Borromean windows of AABB and its parts, in exponential wells

Particles move in the three-dimensional continuum at zero total momentum, with H = Σkᵢpᵢ² + gΣxᵢⱼ v(rᵢⱼ), p = −i∇ and v(r) = −exp(−r). Here k = ħ²/2m is 1 for A and 1/3 for B, and x is 0 for AA, 1 for AB and 0.4 for BB. Like particles are bosons. For AAB, ABB and AABB, numbered as written, bound the critical g above which H has negative spectrum. Which can be bound while none of their parts is?

Bounds are rounded outwards (lower ones down, upper ones up), which can only narrow a proved window. The table's ratios come from the printed bounds, and are also rounded outwards.

Counting nodes at zero energy shows that p² + gv first binds at g₀ ∈ [1.4457, 1.4458]. So a pair binds at g₀(kᵢ + kⱼ)/x, which is in [1.927, 1.928] for AB and [2.409, 2.410] for BB.
If the kinetic energy T is at least Σaᵢⱼpᵢⱼ², with each pᵢⱼ conjugate to rᵢⱼ, then H ≥ 0 for g ≤ g₀ min(a/x). The naive shares (kᵢ + kⱼ)/(number of bodies − 1) drop each pair's overall motion, and Hall and Post's (kᵢ + kⱼ)(mᵢ + mⱼ)/Σm do not. Better still, take a simplex with squared edges Dᵢⱼ, put (Dⱼₗ − Dᵢₗ)/2Dᵢⱼ of each spectator's pₗ into pᵢⱼ, match T whenever pᵢ = −pⱼ and the rest vanish, and tune D until a is nearly proportional to x. Shares and their equations are exact rationals, used unrounded, and decimals of a/x are rounded down. In the other direction, a trial state has negative energy above g = ⟨T⟩/⟨−Σxv⟩.

AAB. For AB, the naive a/x = 2/3 gives 0.963, and Hall and Post's 16/15 gives 1.542. Edges D₁₂ = 61 and D₁₃ = 35 give p₁₂ = (p₁ − p₂)/2 and p₁₃ = (p₁ − p₃)/2 − (13/35)p₂. Matching needs
a₁₂ + 1.5188 a₁₃ ≈ 2
(1/4) a₁₂ + 1.0165 a₁₃ ≈ 1.333
so T ≈ 0.01260 p₁₂² + 1.309 (p₁₃² + p₂₃²). Now a/x ≥ 1.308, and nothing binds up to 1.890. A Gaussian with ⟨r²⟩ ≈ (26.3, 15.1) has ⟨T⟩ ≤ 0.3920 and ⟨Σxv⟩ ≤ −0.1366, so its energy is negative from g = 2.870.

ABB. For AB and BB, the naive a/x = (2/3, 5/6) gives 0.963, and Hall and Post's (16/21, 10/7) gives 1.101. Edges D₁₂ = 21 and D₂₃ = 17 give p₁₂ = (p₁ − p₂)/2 − (2/21)p₃ and p₂₃ = (p₂ − p₃)/2. Matching needs
1.3543 a₁₂ + (1/4) a₂₃ ≈ 1.333
0.3277 a₁₂ + a₂₃ ≈ 0.6667
so T ≈ 0.9169 (p₁₂² + p₁₃²) + 0.3662 p₂₃². Now a/x ≥ (0.9169, 0.9155), and nothing binds up to 1.323. A Gaussian with ⟨r²⟩ ≈ (15.6, 12.9) has ⟨T⟩ ≤ 0.3276 and ⟨Σxv⟩ ≤ −0.1633, so its energy is negative from g = 2.007.

AABB. For AB and BB, the naive a/x = (4/9, 5/9) gives 0.642, and Hall and Post's (2/3, 5/4) gives 0.963. Edges D₁₂ = 95, D₁₃ = 61 and D₃₄ = 39 give p₁₂ = (p₁ − p₂)/2, p₁₃ = (p₁ − p₃)/2 − (17/61)p₂ − (11/61)p₄ and p₃₄ = (p₃ − p₄)/2. Matching needs
a₁₂ + 2.4254 a₁₃ ≈ 2
(1/4) a₁₂ + 1.5215 a₁₃ + (1/4) a₃₄ ≈ 1.333
0.4088 a₁₃ + a₃₄ ≈ 0.6667
so T ≈ 0.01102 p₁₂² + 0.8201 (p₁₃² + p₁₄² + p₂₃² + p₂₄²) + 0.3315 p₃₄². Now a/x ≥ (0.8200, 0.8286), and nothing binds up to 1.185. A Gaussian with ⟨r²⟩ ≈ (24.6, 15.9, 10.6) has ⟨T⟩ ≤ 0.5361 and ⟨Σxv⟩ ≤ −0.2973, so its energy is negative from g = 1.804.

Sums of correlated Gaussians (their number and time in brackets) give upper bounds. A cluster also has negative spectrum once any part of it does, which gives the better upper bound 1.928 for AAB (from AB). The last column is the critical g relative to the g at which one of the cluster's pairs first binds, so it is at most 1.
cluster | critical g ≥ | ≤, small basis | ≤, large basis | ratio
AAB | 1.890 | 1.936 (8, 0.08 s) | 1.929 (32, 1.0 s) | [0.980, 1.000]
ABB | 1.323 | 1.601 (8, 0.2 s) | 1.590 (32, 1.2 s) | [0.686, 0.826]
AABB | 1.185 | 1.471 (10, 0.5 s) | 1.464 (48, 9.2 s) | [0.614, 0.760]
For AAB no window below the pair's 1.927 is proved. ABB is bound with no bound part for 1.590 < g ≤ 1.927. AABB has negative spectrum before any pair does, but ABB is only excluded up to 1.323, so which of them binds first is undecided.